Quantum Max Cut on a triangle-free graph with 10 vertices and 16 edges

On 10 qubits, hᵢⱼ = (1 − SWAPᵢⱼ)/2 projects on a singlet. Bound the top eigenvalue λ of Σ hᵢⱼ over the 16 edges 1–2, 1–6, 1–8, 2–3, 2–7, 3–4, 3–9, 4–5, 4–10, 5–6, 5–9, 6–7, 7–8, 7–10, 8–9, 9–10.

Bounds are rounded outwards (lower ones down, upper ones up). Percentages come from the printed bounds, and the share of λ that the matching achieves is rounded down.

Any state's score bounds λ from below. A maximum cut, {1,3,5,7,10} | {2,4,6,8,9}, misses 7–10, 8–9, and scores 14/2 as a product state. Singlets on the matching 1–8, 2–7, 3–9, 4–10, 5–6 leave 1/4 on the other edges, and score 5 + 11/4 = 7.75.

From above, a star of d edges has Σh ≤ (d+1)/2, so the positive parts of 2⟨h⟩ − 1 form a fractional matching. Its dual, yᵢ + yⱼ ≥ 1 with y = 1/2 on every vertex, gives λ ≤ (16 + 5)/2 = 10.5.

Squares of Hermitian operators are nonnegative, and expand by h² = h and {hᵢⱼ, hᵢₖ} = (hᵢⱼ + hᵢₖ − hⱼₖ)/2. Images are under the 4 symmetries generated by (1 4)(2 3)(5 6)(7 9)(8 10) and (1 4)(2 5)(3 6)(7 9)(8 10).
  (2 − (h₁,₂ + h₁,₆ + h₁,₈))² = 4 − 2(h₁,₂ + h₁,₆ + h₁,₈) − 0.5(h₂,₆ + h₂,₈ + h₆,₈), weight 5, 2 images
  (2 − (h₁,₂ + h₂,₃ + h₂,₇))² = 4 − 2(h₁,₂ + h₂,₃ + h₂,₇) − 0.5(h₁,₃ + h₁,₇ + h₃,₇), weight 5, 4 images
  (5 − 2(h₂,₇ + h₆,₇ + h₇,₈ + h₇,₁₀))² = 25 − 10(h₂,₇ + h₆,₇ + h₇,₈ + h₇,₁₀) − 2(h₂,₆ + h₂,₈ + h₂,₁₀ + h₆,₈ + h₆,₁₀ + h₈,₁₀), weight 1, 2 images
  (2 − (h₁,₈ + h₇,₈ + h₈,₉))² = 4 − 2(h₁,₈ + h₇,₈ + h₈,₉) − 0.5(h₁,₇ + h₁,₉ + h₇,₉), weight 5, 2 images
The weighted sum is ≥ 0, with constant 2×5×4 + 4×5×4 + 2×25 + 2×5×4 = 210. Dropping non-edges, each coefficient of −h should reach 20:
  1–2, 1–6, 3–4, 4–5: 2×5×2 = 20
  1–8, 4–10: 2×5×2 = 20
  2–3, 5–6: 2×5×2 = 20
  2–7, 3–9, 5–9, 6–7: 5×2 + 10 = 20
  7–8, 9–10: 10 + 5×2 = 20
  7–10, 8–9: 10 + 5×2 = 20
So λ ≤ 210/20 = 10.5.

Diagonalization certifies 9.58533 ≤ λ ≤ 9.58534. Measured from the lower end, the stars are 9.5% off and these squares 9.5%. At level k of a hierarchy, a semidefinite program finds the best sum of squares of degree-k polynomials in Paulis or swaps:
  Pauli level 1 (18 moments): λ ≤ 14.0716, 47% off
  swap level 1 (210 moments): λ ≤ 9.7480, 1.7% off
  Pauli level 2 (210 moments, 0.2 s): λ ≤ 9.6241, 0.40% off
  swap level 1 plus products of two edges (802 moments, 0.8 s): λ ≤ 9.58534, <0.001% off

Uncertified ⟨h⟩ at swap level 1 (in brackets, the top eigenstate), for one edge of each symmetry class: 0.65 (0.63) on 1–2, 0.64 (0.66) on 1–8, 0.65 (0.64) on 2–3, 0.55 (0.54) on 2–7, 0.71 (0.75) on 7–8, 0.49 (0.40) on 7–10.

Total spin 5 scores 0. For each lower total spin S, the top eigenvalue, and its bound from swap level 1 with ⟨hS²⟩ = S(S+1)⟨h⟩ imposed:
  S = 4, irrep [9,1], dimension 10 − 1 = 9: x/2 ≈ 3.107, where x³ − 12x² + 44x − 50 = 0; bound 3.170
  S = 3, irrep [8,2], dimension 45 − 10 = 35: 5.787; bound 5.996
  S = 2, irrep [7,3], dimension 120 − 45 = 75: 7.621; bound 8.024
  S = 1, irrep [6,4], dimension 210 − 120 = 90: 9.167; bound 9.337
  S = 0, irrep [5,5], dimension 252 − 210 = 42: 9.585; bound 9.698
Only S = 0 has a bound reaching λ.

By the printed squares alone, the matching achieves 7.75/10.5 ≥ 73.8% of λ.